Squares of differential operators for a quartic dispersion

(a) On the line, with p = −i d/dx, let H = p⁴ + (1/2)px²p + (1/2)p² + 2x⁴ − (1/2)x². Enclose E₀, the infimum of ⟨H⟩.
(b) As in (a), with H = p⁴ + px²p + (1/2)p² + 2x⁴ − (1/2)x².

Bounds are rounded outwards (lower ones down, upper ones up). Gaps and percentages come from the rounded numbers as printed.

(a) H is real, so take ψ real. Products are reduced by parts: ∫fψψ′ = −½∫f′ψ², ∫fψ′ψ″ = −½∫f′ψ′² and ∫fψψ″ = ∫(½f″ψ² − fψ′²).

The squares
  ‖ψ″ − (1/4)x²ψ + (5/8)ψ‖² = ⟨p⁴ + (1/2)px²p − (5/4)p² + (1/16)x⁴ − (5/16)x² − 7/64⟩
  (31/16)‖x²ψ − (1/2)ψ‖² = ⟨(31/16)x⁴ − (31/16)x² + 31/64⟩
  (7/4)‖ψ′ + xψ‖² = ⟨(7/4)p² + (7/4)x² − 7/4⟩
add up to ⟨H − 11/8⟩, so E₀ ≥ 11/8 = 1.375.

Mixing xψ′ into the squares does better:
  ‖ψ″ + (7/5)x²ψ + (9/5)xψ′ + (17/20)ψ‖² = ⟨p⁴ + (11/25)px²p − (7/2)p² + (49/25)x⁴ − (259/50)x² + 797/400⟩
  (1/25)‖x²ψ + (3/4)xψ′ − ψ‖² = ⟨(9/400)px²p + (1/25)x⁴ − (17/100)x² + 7/100⟩
  (3/80)‖xψ′‖² = ⟨(3/80)px²p⟩
  4‖ψ′ + (11/10)xψ‖² = ⟨4p² + (121/25)x² − 22/5⟩
  (1/100)‖xψ‖² = ⟨(1/100)x²⟩
These add up to ⟨H − 187/80⟩, so E₀ ≥ 187/80 > 2.337.

The state e^(−5x²/8) has ⟨p⁴⟩ = 75/64, ⟨px²p⟩ = 3/4, ⟨p²⟩ = 5/8, ⟨x⁴⟩ = 12/25 and ⟨x²⟩ = 2/5, so E₀ ≤ 75/64 + 3/8 + 5/16 + 24/25 − 1/5 = 4191/1600 < 2.620.

The state (1 + x²/3)e^(−5x²/6) has ⟨p⁴⟩ = 1475/1476, ⟨px²p⟩ = 131/164, ⟨p²⟩ = 145/246, ⟨x⁴⟩ = 423/820 and ⟨x²⟩ = 35/82, so E₀ ≤ 1475/1476 + 131/328 + 145/492 + 423/410 − 35/164 = 37073/14760 < 2.512.

So 2.337 ≤ E₀ ≤ 2.512, a gap of 7.7% of the height above the least value of H's Weyl symbol (2.26). Numerically (uncertified) E₀ ≈ 2.4753. On the same scale the lower bounds 1.375 and 2.337 miss it by 49% and 6.1%, and the upper bounds 2.620 and 2.512 by 6.4% and 1.6%.

(b) The squares
  ‖ψ″ − (1/2)x²ψ + (1/2)ψ‖² = ⟨p⁴ + px²p − p² + (1/4)x⁴ − (1/2)x² − 3/4⟩
  (7/4)‖x²ψ − (3/7)ψ‖² = ⟨(7/4)x⁴ − (3/2)x² + 9/28⟩
  (3/2)‖ψ′ + xψ‖² = ⟨(3/2)p² + (3/2)x² − 3/2⟩
add up to ⟨H − 27/14⟩, so E₀ ≥ 27/14 > 1.928.

The state e^(−3x²/5) has ⟨p⁴⟩ = 27/25, ⟨px²p⟩ = 3/4, ⟨p²⟩ = 3/5, ⟨x⁴⟩ = 25/48 and ⟨x²⟩ = 5/12, so E₀ ≤ 27/25 + 3/4 + 3/10 + 25/24 − 5/24 = 889/300 < 2.964.

The state (1 + x²/3)e^(−5x²/6) has ⟨p⁴⟩ = 1475/1476, ⟨px²p⟩ = 131/164, ⟨p²⟩ = 145/246, ⟨x⁴⟩ = 423/820 and ⟨x²⟩ = 35/82, so E₀ ≤ 1475/1476 + 131/164 + 145/492 + 423/410 − 35/164 = 131/45 < 2.912.

So 1.928 ≤ E₀ ≤ 2.912, a gap of 41% of the height above the least value of H's Weyl symbol (2.42). Numerically (uncertified) E₀ ≈ 2.8892. On the same scale the lower bound misses it by 40%, and the upper bounds 2.964 and 2.912 by 3.1% and 0.94%.